A particle in a floor plan of eight rectangles

· · A · ·
B C D E F
· G H · ·

The columns are 2, 3, 4, 3 and 2 wide, and the rows, from the top, 2, 2 and 1 high. Bound the lowest eigenvalue λ of the continuum −∇² in the lettered region, with ψ = 0 on its walls. Where is the coarse lower bound's slack?

Bounds are rounded outwards (lower ones down, upper ones up). Gaps come from the printed bounds.

Enlarging the region lowers λ, so the enclosing 14×5 box gives λ ≥ π²(1/196 + 1/25) ≥ 0.4451. Rounding it into a disc of the same area 43 also lowers it (Faber–Krahn), so λ ≥ 2.4048²π/43 ≥ 0.4225. Along a wall-to-wall chord of length ℓ, the kinetic energy is at least π²/ℓ² per unit probability. Summed over the axis-parallel chords through a point, 1/ℓ² is 1/196 + 1/25 = 221/4900 in D; 1/49 + 1/25 = 74/1225 in H; 1/25 + 1/16 = 41/400 in A; 1/196 + 1/9 = 205/1764 in C; 1/49 + 1/9 = 58/441 in G; 1/196 + 1/4 = 25/98 in B, E and F. So λ ≥ 221π²/4900 ≥ 0.4451.

The inscribed 4×5 rectangle ADH gives λ ≤ 41π²/400 ≤ 1.012. A better trial state mixes the normalized ground states of three rectangles, each extended by zero: u₁ on ADH (4×5, level 1.012), u₂ on CDGH (7×3, level 1.299) and u₃ on BCDEF (14×2, level 2.518). Where they overlap, (∫uᵢuⱼ, ∫∇uᵢ·∇uⱼ) is (0.510, 0.305) for u₁u₂; (0.492, 0.220) for u₁u₃; (0.649, 0.745) for u₂u₃. These are rounded to the safe side, and ψ = 10u₁ + 4u₂ + u₃ has ∫ψ² ≥ 172.832 and ∫|∇ψ|² ≤ 159.262, so λ ≤ 0.9215.

Hersch's method gives each shared edge its own number p, and adds p∫ψ² over that edge to the energy on one side and −p∫ψ² on the other, which changes nothing in total. Each rectangle then separates into intervals with these Robin coefficients at their ends (∞ at walls), and λ is at least the lowest rectangle's level. The table gives each interval's two coefficients and its ground state, with rounded constants and coordinates measured within the rectangle, and adds up the exact levels, each rounded down.

rectangle | x ends: ground state | y ends: ground state | level ≥
A | (∞, ∞): sin(πx/4) | (−0.4, ∞): sin(0.380(2−y)) | 0.616 + 0.144 = 0.760
B | (∞, −1.3): sinh(1.28x) | (∞, ∞): sin(πy/2) | −1.651 + 2.467 = 0.816
C | (1.3, −0.6): sinh(0.587x + 0.49) | (0.7, ∞): sin(1.07(2−y)) | −0.345 + 1.153 = 0.808
D | (0.6, 1.3): sin(0.514(4−x) + 0.38) | (0.8, 0.4): cos(0.691y − 0.86) | 0.264 + 0.477 = 0.741
E | (−1.3, 1.3): exp(−1.3x) | (∞, ∞): sin(πy/2) | −1.690 + 2.467 = 0.777
F | (−1.3, ∞): sinh(1.28(2−x)) | (∞, ∞): sin(πy/2) | −1.651 + 2.467 = 0.816
G | (∞, −0.4): sinh(0.263x) | (∞, −0.7): sin(0.921y) | −0.070 + 0.847 = 0.777
H | (0.4, ∞): sin(0.550(4−x)) | (∞, −0.8): sin(0.759y) | 0.302 + 0.576 = 0.878

Hence λ ≥ 0.741, set by D. Subdividing tightens this. Each row below uses the optimal p on its grid for the lower bound, and Rayleigh–Ritz with piecewise biquadratic functions for the upper one. Graded parts grow as 1:3:5:… from both ends.

parts per side | numbers p | functions | lower | upper | gap/upper | time
1 | 8 | 17 | 0.759 | 0.833 | 8.9% | 7 ms
2 equal | 48 | 97 | 0.769 | 0.823 | 6.6% | 10 ms
4 equal | 224 | 449 | 0.789 | 0.817 | 3.4% | 30 ms
8 equal | 960 | 1921 | 0.801 | 0.815 | 1.7% | 80 ms
8 graded | 960 | 1921 | 0.8074 | 0.8130 | 0.69% | 80 ms
16 graded | 3968 | 7937 | 0.8111 | 0.8128 | 0.21% | 0.3 s

The certificate's 0.741 closes 80% of the gap between the chords' 0.4451 and the upper bound 0.8128.

With undivided rectangles, the best p makes all 8 levels equal, and their Lagrange multipliers act as probabilities. On the best trial state the 8 inequalities have a total slack of 0.8128 − 0.759 ≈ 0.054. The shares, uncertified, are:

rectangle | multiplier | trial probability | slack
D | 64.1% | 66.0% | 75.7%
A | 21.0% | 20.7% | 9.5%
H | 5.6% | 6.1% | 4.7%
C | 6.7% | 5.4% | 7.1%
G | 1.4% | 1.0% | 0.1%
E | 1.2% | 0.8% | 2.8%
the other two together | <0.1% | <0.1% | 0.1%